The monomer–dimer gas on the rutile net with two types of bond

The infinite rutile net has sites A to F in each cell (r₁,r₂,r₃). With a bare letter meaning cell 0, the bonds of type 1 are the translates of A–D, A–D(0,0,−1), A–E, A–E(0,0,−1), B–F, B–F(0,0,−1), C–F and C–F(0,0,−1); those of type 2 are the translates of A–B(1,0,0), A–C(0,−1,0), D–F(1,−1,0) and E–F. Dimers cover bonds, no two sharing a site, with activity 3z on type 1 and z on type 2, where z = 1/2. Bound the pressure p = lim (ln Z)/N per site.

Bounds are rounded outwards (lower ones down, upper ones up). Gaps and percentages come from the printed numbers.

By Heilmann–Lieb the matching polynomial's roots are real, with squares x ≤ 4×13 = 52, as a path continues along bonds of total weight at most 13. So p is the mean of g(x) = ½ ln(1 + (1/2)x), whose derivatives alternate in sign. By Godsil, ⟨xᵏ⟩ counts closed walks of length 2k on the tree of self-avoiding paths, each outward step weighted by its activity over z.

From A or F, the paths of 1, 2, … steps weigh 14, 60, 684, 2628, 29736, and the closed walks of 2, 4, … steps 14, 14² + 4×3×4 + 2×6 = 256, 14³ + 2×14×60 + 4×3×4² + 2×6² + 684 = 5372, then 121504 and 2877584.
From B, C, D or E, the paths of 1, 2, … steps weigh 7, 79, 342, 3732, 14868, and the closed walks of 2, 4, … steps 7, 7² + 2×3×11 + 13 = 128, 7³ + 2×7×79 + 2×3×11² + 13² + 342 = 2686, then 60752 and 1438792.
With two rings of 4 bonds per cell, of total weight 162, the mean first departs from that on the tree of all non-reversing paths at k = 4: 243656/3 − 8×162/6 = 243008/3.

For k = 0, 1, …, the moments mₖ = ⟨xᵏ⟩ begin 1, 28/3, 512/3, 10744/3, 243008/3, 5755168/3, 140621456/3, 3514836304/3. The means of (52 − x)xᵏ begin 128/3, 944/3, 15880/3, 315680/3, 6881248/3, 158647280/3.

A Gauss, Radau or Lobatto rule replaces the spectrum by a few weighted nodes with the same moments up to order K, fixing none, one or both ends of x's range as nodes. The others are the roots of a polynomial that is orthogonal under the weight which vanishes at those ends. The rule integrates a Hermite interpolant of g, whose remainder has one sign, so rules with a node at 0 give lower bounds and the others upper bounds.
K = 1: Lobatto gives (32/39) g(0) + (7/39) g(52), so p ≥ 0.295.
   Gauss gives g(28/3), so p ≤ 0.868.
K = 2: Radau gives (47/96) g(0) + (49/96) g(128/7), so p ≥ 0.591.
   Radau gives 0.9561 g(59/8) + (47/1071) g(52) ≈ 0.739 + 0.072, so p ≤ 0.811.
K = 3: Lobatto gives 0.4608 g(0) + 0.5317 g(1985/118) + (31/4151) g(52) ≈ 0 + 0.596 + 0.012, so p ≥ 0.608.
   Gauss, from the roots of 94x² − 2237x + 4836, gives 0.6351 g(2.405) + 0.3649 g(21.39) ≈ 0.251 + 0.449, so p ≤ 0.700.
K = 4: Radau, from the roots of 403x² − 13576x + 93610, gives 0.3811 g(0) + 0.3855 g(9.672) + 0.2334 g(24.01) ≈ 0 + 0.340 + 0.299, so p ≥ 0.639.
   Radau, from the roots of 17836x² − 397130x + 716055, gives 0.60157 g(1.9790) + 0.39654 g(20.287) + 0.001892 g(52) ≈ 0.20690 + 0.47800 + 0.00312, so p ≤ 0.689.
K = 5: Lobatto, from the roots of 238685x² − 7723436x + 50106020, gives 0.3727 g(0) + 0.3709 g(8.979) + 0.2561 g(23.38) + 0.0002836 g(52) ≈ 0 + 0.316 + 0.325 + 0.0005, so p ≥ 0.641.
   Gauss, from the roots of 53519x³ − 2055620x² + 18445436x − 13000968, gives 0.47004 g(0.7695) + 0.34573 g(12.62) + 0.18423 g(25.02) ≈ 0.077 + 0.344 + 0.240, so p ≤ 0.661.

Gaps are relative to the last row's midpoint, p ≈ 0.648, and K = 9 is skipped.
K | p ≥ | p ≤ | gap/p
6 | 0.646 | 0.658 | 1.9%
7 | 0.6465 | 0.6502 | 0.57%
8 | 0.6473 | 0.6496 | 0.35%
10 | 0.64751 | 0.64794 | 0.066%
These rules and 10 exact moments took 0.5 s. The Mayer series begins 7/3 − 32/3 + 1343/18 − 3797/6 ≈ −566.6, with growing terms. At K = 8, knowing only x ≤ 104 gives p ≤ 0.6499, and having no ceiling p ≤ 0.6502, which multiply the gap by 1.1 and 1.3.

The covered share of the sites is ρ = ⟨zx/(1 + zx)⟩. Its derivatives in x alternate too, and the rules without the top node are Padé approximants. These are the first few.
ρ ≤ 28z/(3 + 28z) ≤ 0.8236
ρ ≥ 196z/(21 + 384z) ≥ 0.4600
ρ ≤ (2632z + 14508z²)/(282 + 6711z + 14508z²) ≤ 0.6805
ρ ≥ (11284z + 173792z²)/(1209 + 40728z + 280830z²) ≥ 0.5348
ρ ≤ (1498532z + 30155632z² + 39002904z³)/(160557 + 6166860z + 55336308z² + 39002904z³) ≤ 0.5997
K = 10 gives 0.5547 ≤ ρ ≤ 0.5572. The Bethe approximation, which ignores rings, gives p ≈ 0.64674, and that lies 0.12% of p below the lower bound.